Three-photon Rabi model with a Kerr term: can a converged truncation be trusted?

A doublet (σz = ±1, σ₊ = σ₋† = |↑⟩⟨↓|) couples to an untruncated oscillator a. In units of a's quantum,
H = a†a + 0.5σz + 0.0096a†²a² + 0.08(a³ + a†³)(σ₊ + σ₋).
Among the states that H connects to |1,↓⟩ (one quantum), the lowest level seems to settle when a few are kept. Is that plateau the sector's ground energy?

Bounds are rounded outwards (lower ones down, upper ones up). Gaps and percentages come from the printed numbers, and the percentage for the plateau is rounded up.

a³σ₊ annihilates |1,↓⟩, and a†³σ₊ and a†³σ₋ alternately generate |1,↓⟩, |4,↑⟩, |7,↓⟩, |10,↑⟩, |13,↓⟩, …. In this chain d(n) = ⟨n|H|n⟩ and β(n) = ⟨n−1|H|n⟩², counting sites from 0.
|6j+1,↓⟩: d(2j) = (6j+1) − 0.5 + 0.0096(6j+1)(6j) = 0.3456j² + 6.0576j + 0.5, β(2j) = 0.0064(6j+1)(6j)(6j−1).
|6j+4,↑⟩: d(2j+1) = (6j+4) + 0.5 + 0.0096(6j+4)(6j+3) = 0.3456j² + 6.4032j + 4.6152, β(2j+1) = 0.0064(6j+4)(6j+3)(6j+2).
Thus d = 0.5, 4.6152, 6.9032, 11.364, 13.9976, 18.804, 21.7832, 26.9352, … and β = 0, 0.1536, 1.344, 4.608, 10.9824, 21.504, 37.2096, 59.136, ….

Cut after sites 1, 2, 3, 4, 6 and 8, the chain gives the upper bounds 0.46300750, 0.46106961, 0.46092603, 0.46091355, 0.46091211 and 0.46091208.

Further along, a flat wave of alternating sign has about this energy:
n | (d(n) + d(n+1))/2 | β(n+1) | β(n+2) | mean d minus both √β
2 | 9.1336 | 4.608 | 10.9824 | 3.67
4 | 16.4008 | 21.504 | 37.2096 | 5.66
10 | 42.3496 | 229.7856 | 298.368 | 9.92
20 | 99.4216 | 1599.8976 | 1839.552 | 16.5
40 | 265.4056 | 11908.7616 | 12801.6 | 43.1
100 | 1178.0776 | 178034.0736 | 183374.784 | 328
200 | 4081.5976 | 1403235.9936 | 1424284.224 | 1704
400 | 15072.6376 | 11142343.8336 | 11225911.104 | 8384

For any weight q > 0, a link can lower the energy by at most qψ(n)² + (β/q)ψ(n−1)², by a completed square. So H ≥ diag R, with R(n) = d(n) − q(n) − β(n+1)/q(n+1) and q(0) = 0. The weights q(2j) = 0.008(6j+1)(6j) and q(2j+1) = 0.008(6j+4)(6j+3) give
R(2j) = 0.3456j² + 6.0576j + 0.5 − 0.008(6j+1)(6j) − 0.8(6j+2) = 0.0576j² + 1.2096j − 1.1,
R(2j+1) = 0.3456j² + 6.4032j + 4.6152 − 0.008(6j+4)(6j+3) − 0.8(6j+5) = 0.0576j² + 1.2672j + 0.5192.
So the lowest energy is E ≥ R(0) = −1.1.

Now keep up to 8 sites exact. Beyond site 7, R(n) ≥ R(8) = 4.66 ≥ x = 0.4609, so there the pivots of H − x, eliminated inwards by p(n) = d(n) − x − β(n+1)/p(n+1), are at least q(n). From q(8) = 4.8, rounding down:
p(7): 26.4743 − 88.32/4.8 → 8.0743
p(6): 21.3223 − 59.136/8.0743 → 13.99832
p(5): 18.3431 − 37.2096/13.99832 → 15.68495
p(4): 13.5367 − 21.504/15.68495 → 12.1657
p(3): 10.9031 − 10.9824/12.1657 → 10.00036
p(2): 6.4423 − 4.608/10.00036 → 5.98151
p(1): 4.1543 − 1.344/5.98151 → 3.9296
p(0): 0.0391 − 0.1536/3.9296 → 0.00001
All are positive, so E ≥ 0.4609. Each row below is a separate certificate, whose pivots keep more digits than the worked ones. With S = d(0) − E ≈ 0.0391:
last site kept | lower (pivots) | upper (chain cut there) | gap/S | time
1 | 0.16 | 0.47 | 7.9 | 4 ms
2 | 0.16 | 0.47 | 7.9 | 6 ms
3 | 0.45999 | 0.46093 | 0.024 | 5 ms
4 | 0.46080 | 0.46092 | 0.0031 | 5 ms
6 | 0.46091131 | 0.46091211 | 2.0e-5 | 5 ms
7 | 0.460912005 | 0.460912081 | 1.9e-6 | 6 ms

So the plateau is the lowest level, to within 0.0002% of S. The last trial state peaks on site 0, |1,↓⟩, with ⟨a†a⟩ ≈ 1.03 and ⟨σz⟩ ≈ −0.980 (uncertified). The first bound is short by 3992% of S.